Ten s and d bosons between the U(5), O(6) and SU(3) limits: the lowest L = 0 level

In the interacting boson model of a nucleus, ten bosons occupy one s and five d states. With n_d the number of d bosons, d̃_m = (−1)^m d_(−m) and T_k = [d† × d̃] coupled to rank k,
H = 20 n_d − Q·Q + 2 T₃·T₃, Q = d†s + s†d̃ − 0.8 (√7/2) T₂,
in units of the quadrupole strength. Bound E, the lowest energy with angular momentum L = 0.

After allowing for any numerical error, bounds are rounded outwards (lower ones down, upper ones up), and gaps come from the printed numbers. In the pair matrices, diagonal elements are rounded down, and the others away from zero.

Q = 0.2 Q′ + 0.8 Q″ mixes generators of O(6) and SU(3), so Q·Q = 0.2 Q′·Q′ + 0.8 Q″·Q″ − 0.28 T₂·T₂. In the labels σ of O(6) and τ of O(5), Q′·Q′ = σ(σ + 4) − τ(τ + 3), while Q″·Q″ = C/2 − 3L(L + 1)/8 with the SU(3) Casimir C = λ² + μ² + λμ + 3λ + 3μ, and T₂·T₂ = [4n_d(n_d + 5) − 4τ(τ + 3) + L(L + 1)]/14. Also T₃·T₃ = τ(τ + 3)/2 − L(L + 1)/10. So at L = 0, H = f − 0.2 σ(σ + 4) − 0.4 C, with f = 20.4 n_d + 0.08 n_d² + 1.12 τ(τ + 3), and E is at least the sum of the parts' minima. This L allows τ = 0, 3, 6, 9 with n_d = τ, τ + 2, …, and f is least at n_d = 0, τ = 0. With σ ≤ 10 and C ≤ 20·23 (at λ = 20, μ = 0), E ≥ 0 − 28 − 184 ≥ −212.00. The first two parts both conserve τ, and together are tridiagonal in n_d, since σ(σ + 4) = 10·14 − P†P with P = d̃·d̃ − s². At τ = 0 the diagonal is (−10, 26.32, 66.48, 110.48, 158.32, 210) and the off-diagonal −0.2·(√900, √1568, √1620, √1056, √260), with no eigenvalue below −10.99. Next, τ = 3 has none below 61.60, τ = 6 none below 159.82 and τ = 9 none below 283.04. So E ≥ −10.99 − 184 ≥ −194.99.

H is also a sum over 45 pairs, once one-body terms are shared among 9 partners. On the pair states (s², d²) of spin 0, (sd, d²) of spin 2 and d² of spin 4, the pair Hamiltonian, rounded so that its lowest eigenvalues can only fall, is [−1.1112, −4.4722; −4.4722, −3.2445], [−0.2578, 2.9934; 2.9934, 8.2755] and 4.3555, with lowest eigenvalues ≥ −6.7755, −1.2032 and 4.3555. So E ≥ 45·(−6.7755) ≥ −304.90. Fixing ⟨L·L⟩ = 0 gives −150.91. That optimum is no state, since its unrounded moments give ⟨|d†s − s†d̃|²⟩ ≈ −95 and ⟨T₃·T₃⟩ ≈ −14.

Squares of one-body operators can't be negative, so they can be subtracted from H first, as can any multiple of L·L, which vanishes in this sector. The best choice, rounded, is O₁†·O₁ + 1.3 T₃·T₃ + 0.64 L·L, with O₁ = −0.4 d†s + 0.7 s†d̃ + 0.2 (√7/2) T₂. The pair matrices become [−1.2889, −3.22; −3.22, 6.5533], [−1.6878, 2.8811; 2.8811, 8.6833] and −2.4467, with lowest eigenvalues ≥ −2.4416, −2.4345 and −2.4467. So E ≥ 45·(−2.4467) ≥ −110.11. Unrounded, the bound is −109.70. Reoptimized, it falls to −114.44 without the squares of rank 2 and −110.82 without T₃·T₃, while any other one kind can be left out to these digits.

The lowest L = 0 states of the three symmetry limits, and diagonalization (203 states), give upper bounds. The relaxations' moments are uncertified.
source | bound on E | ⟨n_d⟩ | ⟨n_d²⟩ | ⟨Q·Q⟩ | ⟨T₃·T₃⟩
U(5) vibrator | ≤ −49.99 | 0 | 0 | 50.00 | 0
O(6) γ-soft rotor | ≤ −71.01 | 4.09 | 19.64 | 152.83 | 0.00
SU(3) rotor | ≤ −63.98 | 6.32 | 42.35 | 202.19 | 5.94
diagonalization | ≤ −102.92 | 3.19 | 13.31 | 170.26 | 1.80
with squares (30 ms) | ≥ −109.70 | 3.38 | 15.65 | 177.33 | 0.00
pairs and L·L (20 ms) | ≥ −150.91 | 3.50 | 35.01 | 192.92 | −14.00
So −109.70 ≤ E ≤ −102.92, with the lower bound from the unrounded squares, which aren't printed. Relative to the quadrupole energy 170.26, the gaps are 64% for the separate Casimirs, 54% for the tridiagonal bound, 28% for pairs with ⟨L·L⟩ fixed and 4.0% with squares.

Two lower bounds and the upper bound, for even L up to 8:
L | tridiagonal | with squares | E ≤
0 | −194.99 | −109.70 | −102.92
2 | −172.97 | −105.82 | −95.91
4 | −147.08 | −96.43 | −82.07
6 | −117.36 | −80.82 | −62.44
8 | −83.83 | −59.36 | −37.75
E(2) − E(0) lies between −2.90 and 13.79, so these bounds don't order the two.